Does a stack of two dielectric layers reflect at every angle up to 90°?

An infinite stack of period 1 has thicknesses d = 0.9 and 0.1 and permittivities ε = 10 and 2. Let ν be the period over the vacuum wavelength, and λ = (2πν)². Light that has angle θ in vacuum obeys −(p u′)′ = λ w u, with p = 1 and w = ε − sin²θ for TE waves, or p = 1/ε and w = 1 − sin²θ/ε for TM waves. The first gap runs from ν₁ to ν₂. Is any frequency in it for both polarizations and all θ ≤ 90°?

Bounds are rounded outwards (lower ones down, upper ones up). Percentages come from the printed numbers.

As θ grows w falls, so by min–max every edge rises, and only ν₂ at 0° and ν₁ at 90° matter. At 0° the two polarizations have the same bands, so start there with TE. The edges are the two lowest antiperiodic eigenvalues λⱼ = 1/xⱼ, and by Hadamard's theorem the period's transfer matrix has (2 + tr T)/4 = Π(1 − λxⱼ). A layer with r = d/p, m = wd and φ² = λrm multiplies (u, pu′) by [[cos φ, r sin φ/φ], [−λm sin φ/φ, cos φ]]. The running product T is a power series with exact rational coefficients, shown here cut short and rounded:

through layer | r | m | T₁₁ | T₁₂ | T₂₁ | T₂₂
1 | 0.9 | 9 | 1 − 4.05λ + 2.7338λ² | 0.9 − 1.215λ | −9λ + 12.15λ² | 1 − 4.05λ + 2.7338λ²
2 | 0.1 | 0.2 | 1 − 4.96λ + 3.9923λ² | 1 − 1.6293λ | −9.2λ + 13.051λ² | 1 − 4.24λ + 3.0179λ²

The full, unrounded product has
(2 + tr T)/4 ≈ 1 − 2.3 λ + 1.7525333 λ² − 0.53159716 λ³ + 0.086058061 λ⁴ − 0.0086425750 λ⁵ + …

The xⱼ are the Green's operator's eigenvalues, all positive, and Newton's identities give its traces sₙ = Σ xⱼⁿ:
s₁ = Σr Σm/4 = 1×9.2/4 = 2.3
s₂ ≈ 2.3 s₁ − 1.7525333 × 2 ≈ 1.7849334
s₃ ≈ 2.3 s₂ − 1.7525333 s₁ + 0.53159716 × 3 ≈ 1.6693117
s₄ ≈ 2.3 s₃ − 1.7525333 s₂ + 0.53159716 s₁ − 0.086058061 × 4 ≈ 1.5897029
s₅ ≈ 2.3 s₄ − 1.7525333 s₃ + 0.53159716 s₂ − 0.086058061 s₁ + 0.0086425750 × 5 ≈ 1.5249372

Since x₁ ≤ s₁, ν₁ ≥ 0.104 (Lyapunov, Krein). The ratio sₙ/sₙ₋₁ bounds x₁ from below, being a weighted mean of the xⱼ. Likewise the roots of (s₃ − xs₂)(s₅ − xs₄) = (s₄ − xs₃)² are Ritz values, and bound x₁ and x₂ from below. From these s₂ to s₅, x² − 1.339593x + 0.3621957 ≈ 0, so x₁ ≥ 0.96378 and x₂ ≥ 0.375. Each leaves less of s₅ for the other: x₁⁵ + x₂⁵ ≤ s₅, with x₂ ≤ x₁, gives x₁ ≤ 1.08700 and x₂ ≤ 0.930. The exact traces confirm all four. Without rounding, in terms of ν = 1/(2π√x), and ending at other traces, against a true gap of about 0.01364 (uncertified, from the roots of 2 + tr T):

last trace | ν₁ | ν₂ | share of the gap proved
1 | ≥ 0.104 | ≥ 0.148 | none
2 | [0.137, 0.181] | ≥ 0.163 | none
3 | [0.146, 0.165] | ≥ 0.164 | none
4 | [0.150, 0.163] | [0.164, 0.557] | 7.33%
5 | [0.1526, 0.1622] | [0.165, 0.260] | 20.5%
6 | [0.1558, 0.1603] | [0.167, 0.183] | 49.1%
7 | [0.15789, 0.15858] | [0.1707, 0.1731] | 88.9%
8 | [0.158182, 0.158257] | [0.17169, 0.17200] | 98.5%
9 | [0.1582131, 0.1582210] | [0.171837, 0.171875] | 99.8%

For TM at 90°:

through layer | r | m | T₁₁ | T₁₂ | T₂₁ | T₂₂
1 | 9 | 0.81 | 1 − 3.645λ + 2.2143λ² | 9 − 10.935λ | −0.81λ + 0.98415λ² | 1 − 3.645λ + 2.2143λ²
2 | 0.2 | 0.05 | 1 − 3.812λ + 2.4297λ² | 9.2 − 11.709λ | −0.86λ + 1.1705λ² | 1 − 4.1λ + 2.7801λ²

The full, unrounded product has
(2 + tr T)/4 ≈ 1 − 1.978 λ + 1.302433 λ² − 0.3426541 λ³ + 0.04824740 λ⁴ − 0.004223601 λ⁵ + …

s₁ = Σr Σm/4 = 9.2×0.86/4 = 1.978
s₂ ≈ 1.978 s₁ − 1.302433 × 2 ≈ 1.307618
s₃ ≈ 1.978 s₂ − 1.302433 s₁ + 0.3426541 × 3 ≈ 1.038218
s₄ ≈ 1.978 s₃ − 1.302433 s₂ + 0.3426541 s₁ − 0.04824740 × 4 ≈ 0.8352906
s₅ ≈ 1.978 s₄ − 1.302433 s₃ + 0.3426541 s₂ − 0.04824740 s₁ + 0.004223601 × 5 ≈ 0.6737407

From these s₂ to s₅, x² − 0.960774x + 0.124044 ≈ 0, so x₁ ≥ 0.80707 and x₂ ≥ 0.153. Then x₁ ≤ 0.92404 and x₂ ≤ 0.802. The exact traces confirm all four. Without rounding, in terms of ν = 1/(2π√x), and ending at other traces, against a true gap of about 0.006720:

last trace | ν₁ | ν₂ | share of the gap proved
1 | ≥ 0.113 | ≥ 0.160 | none
2 | [0.148, 0.196] | ≥ 0.176 | none
3 | [0.158, 0.179] | ≥ 0.177 | none
4 | [0.162, 0.178] | [0.177, 0.700] | none
5 | [0.165, 0.178] | [0.177, 0.407] | none
6 | [0.1677, 0.1769] | [0.177, 0.232] | 1.49%
7 | [0.1721, 0.1759] | [0.1789, 0.1866] | 44.6%
8 | [0.17417, 0.17470] | [0.1806, 0.1817] | 87.8%
9 | [0.174408, 0.174467] | [0.18109, 0.18122] | 98.6%

So ν₁ at 90° lies in [0.174408, 0.174467] for TM, and nine traces likewise put it in [0.16678, 0.16680] for TE, against [0.171837, 0.171875] for ν₂ at 0°. Hence the first gaps share no frequency, though those of TE alone do.